Onsager's bound for 60 ions in a round harmonic trap

60 classical point ions move in three dimensions: 8 of kind A (charge q = 1, stiffness s = 1), 50 of kind B (charge q = 2, stiffness s = 3) and 2 of kind C (charge q = 1, stiffness s = 6). A pair at distance r has the energy qq′/r, and the trap gives each particle qsρ²/2, where ρ is its distance from the centre. Enclose the lowest energy E₀.

Bounds are rounded outwards (lower ones down, upper ones up). Percentage gaps come from the printed bounds.

Onsager's idea is to smear each charge over a ball of radius a. By Newton's theorem that can only lower the repulsions, and it adds the self-energy 3q²/(5a). The result is a charged fluid, whose energy is convex in its density, so it can't lie below the fluid's equilibrium.

The fluid. A layer that encloses the charge y balances at ρ³ = y/s, and adds (3/2)(sy²)^(1/3) per unit charge, whose integral is 0.9(sy⁵)^(1/3). Stiffer kinds lie inside, with empty gaps between them.
kind | y | ρ | energy
C | 0 to 2 | 0 to 0.693 | 5.192
B | 2 to 102 | 0.874 to 3.24 | 2886.225
A | 102 to 110 | 4.672 to 4.791 | 268.759
The total is 3160.176.

Smearing also raises a particle's trap energy by (3/10)qsa². The two costs are least at a³ = q/s, when the ball has the fluid's density, and then total 0.9q²/a. The table uses the unrounded a.
kind | a | cost each | cost in all
A | 1 | 0.9 | 7.200
B | 0.8736 | 4.12097 | 206.049
C | 0.5503 | 1.63541 | 3.271
Subtracting 216.520 gives E₀ ≥ 2943.65.

The best of 300 numerical descents gives 2943.65 ≤ E₀ ≤ 2952.48. Its particles lie at these ρ:
kind | fluid | crystal | 2a | median distance to the nearest particle of any kind
A | 4.67–4.79 | 8 at 4.69–4.70 | 2.00 | 2.32
B | 0.87–3.24 | 10 at 1.40–1.54, 40 at 2.44–2.76 | 1.75 | 1.41
C | 0.00–0.69 | 2 at 0.35–0.38 | 1.10 | 0.73

Overlapping balls account for 6.5% of the gap (uncertified, from unrounded values): 165 BB pairs within 1.75, the closest at 1.33 (5.9%); 10 BC pairs within 1.42, the closest at 1.19 (0.1%) and 1 CC pair within 1.10, the closest at 0.73 (0.5%). The rest is the smeared crystal's energy above the fluid's. Relative to the correlation energy, 207.7, by which the crystal undercuts the 3160.176 of the fluid, the gap is 4.3%. Other shapes, each at its best size, do no better:
smearing | lower bound | gap
hollow spheres | 2932.8 | 9.5%
Gaussian clouds | 2936.3 | 7.8%
balls of one radius, 0.869 | 2942.68 | 4.7%

By the virial theorem the trap holds a third of E₀, so in any ground state its energy is between 981.21 and 984.16.